Young-diagram inequalities for the SU(3) four-leg ladder

For each n ∈ ℤ, the sites aₙ, bₙ, cₙ and dₙ have three states (colours), P swaps two sites, and

H = Σₙ [2 [P(aₙ, aₙ₊₁) + P(bₙ, bₙ₊₁) + P(cₙ, cₙ₊₁) + P(dₙ, dₙ₊₁)] + P(aₙ, bₙ) + P(bₙ, cₙ) + P(cₙ, dₙ)].

Bound the ground-state energy per cell, e, in exact rationals.

Bounds are rounded outwards (lower ones down, upper ones up), but values after ≈ are rounded to the nearest. The gap and percentages come from the printed bounds.

Averaged over n, let x = ⟨P(aₙ, aₙ₊₁) + P(dₙ, dₙ₊₁)⟩/2, y = ⟨P(bₙ, bₙ₊₁) + P(cₙ, cₙ₊₁)⟩/2, z = ⟨P(aₙ, bₙ) + P(cₙ, dₙ)⟩/2 and u = ⟨P(bₙ, cₙ)⟩, so that e = 4x + 4y + 2z + u. A block here is two groups of sites, with one coupling inside each and one between them. The sum P(A) of all swaps in a group equals Σ(column − row) over the boxes of its Young diagram, which has at most three rows and is written by row lengths. The swaps across are P(A; B) = P(A ∪ B) − P(A) − P(B), and α⊗β → γ gives the diagrams of A, B and A ∪ B. A block's lowest level, averaged over its images under the lattice's symmetries, is a linear inequality on the means, and a linear program combines these.

Single bonds give x ≥ −1, y ≥ −1, z ≥ −1 and u ≥ −1, so e ≥ −4 − 4 − 2 − 1 = −11. Such blocks of three gain nothing in x, y, z and u alone.

Blocks of four sites:
- P(a₁, b₂; b₁, a₂) is least for [11]⊗[2] → [211], at −2 + 1 − 1 = −2, tied with [2]⊗[11] → [211] and [2]⊗[2] → [22], so x + y + 2z ≥ −2 (the last optimum had −4).
- P(b₁, c₂; c₁, b₂) is least for [11]⊗[2] → [211], at −2 + 1 − 1 = −2, tied with [2]⊗[11] → [211] and [2]⊗[2] → [22], so y + u ≥ −1 (was −2).
Then e = 3x + (x + y + 2z) + 2y + (y + u) ≥ −3 − 2 − 2 − 1 = −8. An optimal point is x = −1, y = −1, z = 0, u = 0. Such blocks of five or six gain nothing in x, y, z and u alone.

All two-group blocks of up to six among nine consecutive sites (ordered a₁, b₁, c₁, d₁, a₂, …), with 16 unknowns, stay at −8.

From above, take products of antisymmetrized blocks. A swap is −1 inside one, and between blocks its mean is the chance of equal colours. Periods of 1, 2 and 3 cells were searched.
- Single sites, repeated every two cells: give colour 1 to a₁, c₁, b₂, d₂ and colour 2 to b₁, d₁, a₂, c₂. Then x = 0, y = 0, z = 0 and u = 0, so e ≤ 0.
- Pairs, repeated every three cells: antisymmetrize c₁c₂ in colours {1, 2}, a₂a₃ in colours {2, 3}, b₂b₃ in colours {1, 2} and d₂d₃ in colours {1, 2}; give colour 1 to a₁ and colour 3 to b₁, d₁, c₃. Then x = (4×0 − 2×1)/6 = −1/3, y = (4×0 − 2×1)/6 = −1/3, z = (3×0 + 2×1/4 + 1/2)/6 = 1/6 and u = (2×0 + 1/2)/3 = 1/6, so e ≤ −13/6 ≈ −2.1667.
- Up to three sites, repeated every three cells: antisymmetrize a₁a₂a₃ in a singlet, b₁b₂b₃ in a singlet, c₁c₂c₃ in a singlet and d₁d₂d₃ in a singlet. Then x = (−4×1 + 2×1/3)/6 = −5/9, y = (−4×1 + 2×1/3)/6 = −5/9, z = 1/3 and u = 1/3, so e ≤ −31/9 ≈ −3.4444.

Numerically, weighted clusters of 9 sites certify e ≥ −7.551 (0.5 s for the best cluster tried), and a matrix-product state of bond dimension 32 certifies e ≤ −4.308 (7 s). The gap between the rational bounds −8 and −31/9 is 4.556, about 57% of the best upper bound's depth below the infinite-temperature energy of 11/3.

The matrix-product state has x = −0.545, y = −0.557, z = 0.032 and u = 0.038 (uncertified).

With coupling J on the z and u bonds, e = 4x + 4y + 2Jz + Ju. Other blocks then matter too:
- P(a₁, b₂, a₃; a₂) is least for [21]⊗[1] → [211], at −2 − 0 = −2, so 2x + z ≥ −2.

J | optimal x, y, z, u | e ≥
0 to 16/7 | −1, −1, 0, 0 | −8
16/7 to 4 | −2/3, 0, −2/3, −1 | −8/3 − (7/3)J
4 to 8 | −1/2, 1/2, −1, −1 | −3J